Casimir inequalities for the spin-1 Heisenberg ladder with unequal diagonals

Each cell n ∈ ℤ has spins aₙ and bₙ of length 1 (ħ = 1), and

H = Σₙ [2 (aₙ·aₙ₊₁ + bₙ·bₙ₊₁) + aₙ·bₙ + 4 aₙ·bₙ₊₁ + 3 bₙ·aₙ₊₁].

Bound the ground-state energy per cell, e, in exact rationals by adding angular momenta.

Bounds and percentage ranges are rounded outwards (lower ends down, upper ends up), but a fraction's decimal after ≈ is rounded to the nearest. The gap and percentages come from the printed bounds.

Averaged over n, let x = ⟨aₙ·aₙ₊₁ + bₙ·bₙ₊₁⟩/2, y = ⟨aₙ·bₙ⟩, z = ⟨aₙ·bₙ₊₁⟩ and u = ⟨bₙ·aₙ₊₁⟩, so that e = 4x + y + 4z + 3u. A block here is two groups of spins, with one coupling inside each and one between them. The pairs in a group of total length A add up to [A(A + 1) − Σs(s + 1)]/2, and groups of lengths A ≥ B have a scalar product in [−B(A + 1), AB]. A block's lowest level, averaged over its images under the lattice's symmetries, is a linear inequality on the means, and a linear program combines these.

Single bonds give x ≥ −2, y ≥ −2, z ≥ −2 and u ≥ −2, so e ≥ −8 − 2 − 8 − 6 = −24.

Blocks of three spins:
- With a₁ + b₁ of length 0, 1 or 2, 2 b₂·(a₁ + b₁) + a₁·b₁ is at least 0 − 2 = −2, −4 − 1 = −5 or −6 + 1 = −5, so 2x + y + 2z ≥ −5 (the last optimum had −10).
- With a₁ + b₁ of length 0, 1 or 2, 2 a₂·(a₁ + b₁) + a₁·b₁ is at least 0 − 2 = −2, −4 − 1 = −5 or −6 + 1 = −5, so 2x + y + 2u ≥ −5 (was −10).
- b₂·(a₁ + b₁) ≥ −1×(2 + 1), so x + z ≥ −3 (was −4).
- b₂·(a₁ + a₃) ≥ −1×(2 + 1), so z + u ≥ −3 (was −4).
Then e = (1/4)(2x + y + 2z) + (3/4)(2x + y + 2u) + 2(x + z) + (3/2)(z + u) ≥ −5/4 − 15/4 − 6 − 9/2 = −31/2 = −15.5. An optimal point is x = −3/2, y = 1, z = −3/2, u = −3/2.

Blocks of four spins:
- With a₂ + b₂ of length 0, 1 or 2, 2 (a₁ + b₃)·(a₂ + b₂) + 3 a₂·b₂ is at least 0 − 6 = −6, −6 − 3 = −9 or −12 + 3 = −9, so 4x + 3y + 4z ≥ −9.
- With a₁ + b₂ and b₁ + a₂ of lengths (0, 0), (0, 1), (0, 2), (1, 0), (1, 1), (1, 2), (2, 0), (2, 1) or (2, 2), 2 (a₁ + b₂)·(b₁ + a₂) + 3 a₁·b₂ + b₁·a₂ is at least −8, −7, −5, −5, −8, −8, 1, −4 or −8, so 4x + 4y + 3z + u ≥ −8.
- b₂·(a₁ + b₁ + a₃) ≥ −1×(3 + 1), so x + z + u ≥ −4 (was −9/2).
Then e = (1/5)(4x + 3y + 4z) + (1/10)(4x + 4y + 3z + u) + (14/5)(x + z + u) + (1/10)(z + u) ≥ −9/5 − 4/5 − 56/5 − 3/10 = −141/10 = −14.1. An optimal point is x = −1, y = 3/5, z = −17/10, u = −13/10.

Blocks of five spins:
- With a₂ + b₂ of length 0, 1 or 2, (a₂ + b₂)·(a₁ + b₁ + b₃) + 2 a₂·b₂ is at least 0 − 4 = −4, −4 − 2 = −6 or −8 + 2 = −6, so 3x + 2y + 2z + u ≥ −6 (was −13/2).
Then e = (1/5)(4x + 3y + 4z) + (1/5)(3x + 2y + 2z + u) + (13/5)(x + z + u) + (1/5)(z + u) ≥ −9/5 − 6/5 − 52/5 − 3/5 = −14. An optimal point is x = −1, y = 1, z = −2, u = −1. Such blocks of six gain nothing in x, y, z and u alone.

All two-group blocks of up to six among seven consecutive spins (ordered a₁, b₁, a₂, …), with 9 unknowns, stay at −14.

From above, take products of blocks in which two groups at full length are coupled to their least total spin. The projection theorem gives the moments, and a bond between blocks has their product. Periods of 1, 2, 3 and 4 cells were searched.
- Single spins, repeated every two cells: point a₁, b₁ up and a₂, b₂ down. Then x = −1, y = 1, z = −1 and u = −1, so e ≤ −10.
- Pairs: nothing lower was found.
- Up to four spins, repeated every four cells: couple a₁ + b₁ + a₃ (spin 3) with b₂ to total spin 2, pointing up, so that, for example, ⟨a₁·b₂⟩ = −4/3, ⟨aᶻ₁⟩ = 8/9 and ⟨bᶻ₂⟩ = −2/3; likewise a₂ + a₄ + b₄ with b₃, pointing down. Then x = (−5×64/81 − 2×4/3 − 4/9)/8 = −143/162, y = (2×1 + 2×16/27)/4 = 43/54, z = (−2×4/3 − 2×64/81)/4 = −86/81 and u = (−2×64/81 − 2×4/3)/4 = −86/81, so e ≤ −61/6 ≈ −10.1667.

Numerically, locally translation-invariant density matrices on 7 spins certify e ≥ −12.953 (0.5 s for the best cluster tried), and a matrix-product state of bond dimension 32 certifies e ≤ −12.293 (1 s). The gap between the rational bounds −14 and −61/6 is 3.83, about 31% of |e| ≈ 12.293. By the numerical bounds, the rational lower bound's own error is 27 to 45% of that gap.

The matrix-product state has x = −1.058, y = 0.956, z = −1.369 and u = −1.180 (uncertified). Its excess over −14, which includes its own error, is the sum of each inequality's slack times its multiplier:

inequality | slack | multiplier | product
4x + 3y + 4z ≥ −9 | 2.160 | 1/5 | 0.432
3x + 2y + 2z + u ≥ −6 | 0.820 | 1/5 | 0.164
x + z + u ≥ −4 | 0.393 | 13/5 | 1.022
z + u ≥ −3 | 0.451 | 1/5 | 0.090

These products, from the rounded means, add up to 1.708.

With coupling J on the u bonds, e = 4x + y + 4z + Ju. Other blocks then matter too:
- With a₂ + b₂ of length 0, 1 or 2, 2 (a₂ + b₂)·(a₁ + b₁ + a₃ + b₃) + 5 a₂·b₂ is at least 0 − 10 = −10, −10 − 5 = −15 or −20 + 5 = −15, so 8x + 5y + 4z + 4u ≥ −15.

J | optimal x, y, z, u | e ≥
0 to 4 | −1, 1, −2, −1 | −11 − J
4 to 16 | −1, 1, −1, −2 | −7 − 2J